Building the Kantorovich potential of six electrons on 11 sites of a square lattice

A finite lattice model has six electrons, at most one per site. The sites are A (0,0), B (1,0), C (2,0), D (3,0), E (1,1), F (2,1), G (3,1), H (4,1), J (1,2), K (2,2), L (3,2):

  A B C D
    E F G H
    J K L

The screened pair energy 100 exp(−r/5)/r is rounded to w = 82, 53, 34, 29, 20, 18, 17, 13, 11 at squared distances r² = 1, 2, 4, 5, 8, 9, 10, 13, 17. The mean occupations are ρ = A 0.2, B 0.5, C 0.9, D 0.7, E 0.4, F 0.7, G 0.9, H 0.5, J 0.3, K 0.4, L 0.5. A plan is a mixture of configurations (lists of occupied sites) with these means, and V is the least mean repulsion of any plan. No quantum state with these occupations has less.

The pair energies are
   B  C  D  E  F  G  H  J  K  L
A 82 34 18 53 29 17 11 29 20 13
B    82 34 82 53 29 17 34 29 20
C       82 53 82 53 29 29 34 29
D          29 53 82 53 20 29 34
E             82 34 18 82 53 29
F                82 34 53 82 53
G                   82 29 53 82
H                      17 29 53
J                         82 34
K                            82

Given any potential u on the sites, call a configuration's repulsion minus its sum of u its net energy. If c is the lowest of the 462 net energies, averaging gives V ≥ c + Σ u_i ρ_i. Start from the Hartree potential Σ_{j≠i} w_ij ρ_j, rounded: u = A 170, B 250, C 283, D 278, E 277, F 342, G 306, H 222, J 217, K 276, L 255. The lowest is BDFHJL, with c = 562 − 250 − 278 − 342 − 222 − 217 − 255 = −1002, so V ≥ −1002 + 1647.9 = 645.9.

If every lowest configuration has at most k electrons in a set S, but ρ(S) > k, raising u on S by δ gains δ(ρ(S) − k), until a fuller configuration ties. Each step scans many sets for an S with a large gain. It lists the configurations that are lowest, then one that ties with them soonest and its present net energy.
1. S = CDFG has ρ = 3.2 but gets 2 from BDFHJL. BDFGJL has 3 there, at 692 − 250 − 278 − 342 − 306 − 217 − 255 = −956, so δ = 46. Now u = (170, 250, 329, 324, 277, 388, 352, 222, 217, 276, 255), c = −1094, V ≥ 701.1.
2. S = BCGHKL has ρ = 3.7 but gets 3 from BDFGJL, BDFHJL. BDFGHK has 4 there, at 741 − 250 − 324 − 388 − 352 − 222 − 276 = −1071, so δ = 23. Now u = (170, 273, 352, 324, 277, 388, 375, 245, 217, 299, 278), c = −1163, V ≥ 717.2.
3. S = ABCEL has ρ = 2.5 but gets at most 2 from BDFGHK, BDFGJL, BDFHJL. ACDEGK has 3 there, at 644 − 170 − 352 − 324 − 277 − 375 − 299 = −1153, so δ = 10. Now u = (180, 283, 362, 324, 287, 388, 375, 245, 217, 299, 288), c = −1183, V ≥ 722.2.
4. S = CEFGJ has ρ = 3.2 but gets at most 3 from ACDEGK, BDFGJL, BDFHJL. BCFGJL has 4 there, at 744 − 283 − 362 − 388 − 375 − 217 − 288 = −1169, so δ = 14. Now u = (180, 283, 376, 324, 301, 402, 389, 245, 231, 299, 288), c = −1225, V ≥ 725.
5. S = ABCDGHL has ρ = 4.2 but gets 4 from ACDEGK, BCFGJL, BDFGJL. BCDGJL has 5 there, at 673 − 283 − 376 − 324 − 389 − 231 − 288 = −1218, so δ = 7. Now u = (187, 290, 383, 331, 301, 402, 396, 252, 231, 299, 295), c = −1253, V ≥ 726.4.
6. S = CDFH has ρ = 2.8 but gets 2 from ACDEGK, BCDGJL, BCFGJL, BDFGJL. BCFGHK has 3 there, at 770 − 290 − 383 − 402 − 396 − 252 − 299 = −1252, so δ = 1. Now u = (187, 290, 384, 332, 301, 403, 396, 253, 231, 299, 295), c = −1255, V ≥ 727.2.
7. S = DGH has ρ = 2.1 but gets at most 2 from ACDEGK, BCDGJL, BCFGHK, BCFGJL, BDFGJL, CDEFHL. CDEGHK has 3 there, at 713 − 384 − 332 − 301 − 396 − 253 − 299 = −1252, so δ = 3. Now u = (187, 290, 384, 335, 301, 403, 399, 256, 231, 299, 295), c = −1261, V ≥ 727.5.
8. S = CEFGJ has ρ = 3.2 but gets 3 from ACDEGK, BCDGJL, BCFGHK, BDFGJL, CDEFHL, CDEGHK. BCFGHJ has 4 there, at 705 − 290 − 384 − 403 − 399 − 256 − 231 = −1258, so δ = 3. Now u = (187, 290, 387, 335, 304, 406, 402, 256, 234, 299, 295), c = −1270, V ≥ 728.1.
9. S = AGHL has ρ = 2.1 but gets 2 from ACDEGK, BCDGJL, BCFGHJ, BCFGHK, BCFGJL, BDFGJL, CDEFGL, CDEFHL, CDEGHK. ACDFGL has 3 there, at 743 − 187 − 387 − 335 − 406 − 402 − 295 = −1269, so δ = 1. Now u = (188, 290, 387, 335, 304, 406, 403, 257, 234, 299, 296), c = −1272, V ≥ 728.2.

The lowest configurations can now be mixed into ρ, and such a plan attains the bound:
probability | configuration | repulsion | sum of u
0.2 | BCFGHK | 770 | 2042
0.1 | ACDEGK | 644 | 1916
0.1 | ACDFGL | 743 | 2015
0.1 | BCDGJL | 673 | 1945
0.1 | BCFGHJ | 705 | 1977
0.1 | BDFGJL | 692 | 1964
0.1 | CDEFGL | 859 | 2131
0.1 | CDEFHL | 713 | 1985
0.1 | CDEGHK | 713 | 1985
Hence V = 0.2·770 + 0.1·644 + 0.1·743 + 0.1·673 + 0.1·705 + 0.1·692 + 0.1·859 + 0.1·713 + 0.1·713 = 728.2, which is 95.48 below the mean field, Σ_{i<j} w_ij ρ_i ρ_j = 823.68. Relative to that 95.48, the gap was 86% initially, 12% after step 2, 1.9% after step 5, 0.73% after step 7 and 0.10% after step 8.